Weighted clusters for the mixed-spin (1/2, 1) XXZ model on the two-sublattice square-hexagon-dodecagon lattice, J = (1, 1, 1), Δ = −0.5

Spins 1/2 (A sites) and 1 (B sites) sit on the infinite square-hexagon-dodecagon lattice (4.6.12). Its 2D cell has twelve sites (A1 to A6, B1 to B6), and B5(0,1) is B5 shifted by (0,1) cells. Each cell's 18 bonds form three symmetry classes:
class 1, J₁ = 1: A1–B2, A2–B1, A3–B3, A4–B4, A5–B6, A6–B5 (making dimers)
class 2, J₂ = 1: A1–B1, A2–B2, A3–B5, A4–B6, A5–B4, A6–B3 (making dimers)
class 3, J₃ = 1: A1–B3, A2–B5(0,1), A3–B4, A4–B2, A5–B1(1,−1), A6–B6(−1,0) (making dimers)
H = Σ J (SˣᵢSˣⱼ + SʸᵢSʸⱼ + Δ SᶻᵢSᶻⱼ) counts each bond once, with Δ = −0.5 and ħ = 1. Bound the ground-state energy per site, e.

Bounds are rounded outwards (lower ones down, upper ones up), and the levels in the term-by-term sum down; a tiny safety margin can shift even round values. Unless stated otherwise, gaps and percentages come from the printed numbers.

Let t₁, t₂, t₃ be the means of ⟨SˣSˣ + SʸSʸ⟩ over each class and z₁, z₂, z₃ those of ⟨SᶻSᶻ⟩ over each class. Then e = 0.5 t₁ + 0.5 t₂ + 0.5 t₃ − 0.25 z₁ − 0.25 z₂ − 0.25 z₃. One bond splits by its total Sᶻ, with levels 0.125 ± √0.515625, −0.25. Term by term, e ≥ −(3/2) × 0.5931 > −0.8897.

Any state bounds e from above. These repeat a unit along the given cell vectors, perhaps with commuting or disjoint gates on top, so that interval arithmetic can evaluate them on the infinite lattice.
optimized unit | repeated by | e ≤
twelve unentangled spins | (1,0) (0,1) | −0.75 + 10⁻⁶
twelve spins with 18 commuting gates exp(−iθSᶻSᶻ), one a bond, in local axes | (1,0) (0,1) | −0.7635
one 12-site cluster | (1,0) (0,1) | −0.7659
one 12-site cluster joined by three 3-site gates | (1,0) (0,1) | −0.7691

For Anderson's cluster bound, spread one cell's total couplings, 6 for t₁, 6 for t₂, 6 for t₃, −3 for z₁, −3 for z₂ and −3 for z₃, over the matching terms in a cluster, to make an operator W. Averaged over its symmetry copies, ⟨W⟩ = 12e in the ground state, so e ≥ λ/12 for its lowest eigenvalue λ. The weights can be tuned, and other terms added with weights that cancel over equivalent places, since neither changes that average. These are five of 38 clusters tried with tuned weights, each the best trade-off of bound and simplicity in its size range, except IV, picked as a weaker contrast:
I, A1 with its three neighbours: A1, B2, B3, B1
II, a square with two of its four neighbours: A1, B1, A2, B2, B3, B5(0,1)
III, B1 with its three neighbours and five further sites: B1, A2, A5(−1,1), A1, B2, B6(−1,1), B4(−1,1), B3, A4(−1,1)
IV, a hexagon with three of its six neighbours: A1, B2, A4, B4, A3, B3, A2, A5, A6
V, a square with its four neighbours and four further sites: A1, B1, A2, B2, A4, A5(−1,1), B3, B5(0,1), A3, A6(0,1), A6, A3(0,1)

The table has certified lower bounds on e, with the number of free weights in brackets. The gap is from a row's best bound to the best trial state's energy, relative to that energy's magnitude, 0.7691.
cluster | sites | bonds by class | equal weights | tuned weights | added one- and two-site terms | added three-site terms | gap | seconds
I | 4 | 1+1+1 | −0.8058 | none free | −0.8058 (2) | none free | 4.8% | 0.1
II | 6 | 2+2+2 | −0.7977 | none free | −0.7972 (1) | none free | 3.7% | 0.3
III | 9 | 4+4+2 | −0.7958 | −0.7876 (14) | −0.7862 (31) | −0.7862 (74) | 2.2% | 7
IV | 9 | 3+3+3 | −0.8028 | none free | none free | none free | 4.4% | 0.1
V | 12 | 4+4+4 | −0.7983 | −0.7850 (6) | −0.7835 (19) | not run | 1.9% | 21
On V, tuned weights close 46% of the gap from −0.7983 and added one- and two-site terms 5.1%. The 6 sites of II beat the 9 of IV by 0.0056.

Number the sites of V from 1 to 12. Each row's terms share its weight evenly.
for | terms | equal weight | mean in a ground state of that W | tuned weight
t₁ | 1–4, 2–3 | 3 | −0.541 | 5.3
t₁ | 7–9, 8–10 | 3 | −0.620 | 0.7
t₂ | 1–2, 3–4 | 3 | −0.541 | 5.3
t₂ | 7–11, 8–12 | 3 | −0.620 | 0.7
t₃ | 1–7, 3–8 | 3 | −0.520 | 5.1
t₃ | 2–6, 4–5 | 3 | −0.612 | 0.9
z₁ | 1–4, 2–3 | −1.5 | −0.054 | −2.7
z₁ | 7–9, 8–10 | −1.5 | −0.125 | −0.3
z₂ | 1–2, 3–4 | −1.5 | −0.054 | −2.7
z₂ | 7–11, 8–12 | −1.5 | −0.125 | −0.3
z₃ | 1–7, 3–8 | −1.5 | −0.049 | −2.9
z₃ | 2–6, 4–5 | −1.5 | −0.117 | −0.1
Equal weights let t₃ be −0.612 on 2–6 but −0.520 on the equivalent 1–7. Tuning gives these two terms the weights 0.45 and 2.6, and both means become −0.550 in a mixture of the tuned W's lowest states. For total Sᶻ = 0, 1, 2, 3, 4, W's lowest levels are −9.4200, −9.3833, −9.2684, −9.0599, −8.7263, and no other sector goes below the least of them. With these rounded weights, interval Cholesky factorization proves W ≥ −9.4200, so e ≥ −0.7850.

That optimum still tells apart operators that the lattice makes equivalent. Added terms equalize the sets (a) and (b) in turn, each the best of up to four tried, using two of the 13 further free weights.
set | added terms | mean just before its turn | weight
(a) | SˣSˣ + SʸSʸ on 1–3 | 0.258 | −0.4
(a) | SˣSˣ + SʸSʸ on 9–11, 10–12 | 0.287 | 0.4
(b) | SˣSˣ + SʸSʸ on 1–10, 3–9 | 0.249 | −0.3
(b) | SˣSˣ + SʸSʸ on 5–11, 6–12 | 0.270 | 0.3
The twelve earlier weights are now 5.2, 0.8, 4.4, 1.6, 5, 1, −2.6, −0.4, −1.7, −1.3, −2.7, −0.3. With this rounding, W ≥ −9.4116, so e ≥ −0.7843, a gain of 0.0007. With unrounded weights, the two steps bring 63% and 37% of the gain. The table's −0.7835 comes from a separate certificate, with all 19 free weights tuned to seven decimals.

The best lower bound is the table's entry for V with added one- and two-site terms, whose certificate isn't printed. So −0.7835 ≤ e ≤ −0.7691, which is 0.0191 to 0.0335 below the unentangled state's −0.75. Quantum Monte Carlo on 768 sites at temperature 1/20 gives an uncertified −0.7718 ± 0.0003, 81% of the way from the lower bound to the upper.
uncertified mean | optimum of cluster V | best trial state | difference × coefficient in e
t₁ | −0.5507 | −0.5377 | 0.0065
t₂ | −0.5517 | −0.5385 | 0.0066
t₃ | −0.5475 | −0.5277 | 0.0099
z₁ | −0.0556 | −0.0445 | −0.0028
z₂ | −0.0563 | −0.0454 | −0.0027
z₃ | −0.0542 | −0.0413 | −0.0032
The last column adds up to 0.0143, which differs from cluster V's gap of 0.0144 owing to rounding.

Retuning cluster III, without added terms, at other values of Δ gives these bounds, beside some of its uncertified means:
Δ | e ≥ | z₁ | z₂ | z₃
−1.1 | −0.8251 | 0.50 | 0.50 | 0.50
−0.9 | −0.7562 | −0.04 | −0.04 | −0.04
−0.7 | −0.7707 | −0.05 | −0.05 | −0.05
−0.3 | −0.8067 | −0.07 | −0.07 | −0.07
−0.1 | −0.8279 | −0.07 | −0.07 | −0.08
0.3 | −0.8768 | −0.09 | −0.09 | −0.10
Used as a trial state at another Δ, the original ground state has energy e + (0.5 z₁ + 0.5 z₂ + 0.5 z₃)(Δ + 0.5), which can't be below that row's bound. Since e ≤ −0.7691, Δ = 0.3 gives 0.5 z₁ + 0.5 z₂ + 0.5 z₃ ≥ (−0.8768 + 0.7691)/0.8 ≥ −0.135 and Δ = −0.9 gives 0.5 z₁ + 0.5 z₂ + 0.5 z₃ ≤ (−0.7562 + 0.7691)/(−0.4) ≤ −0.032.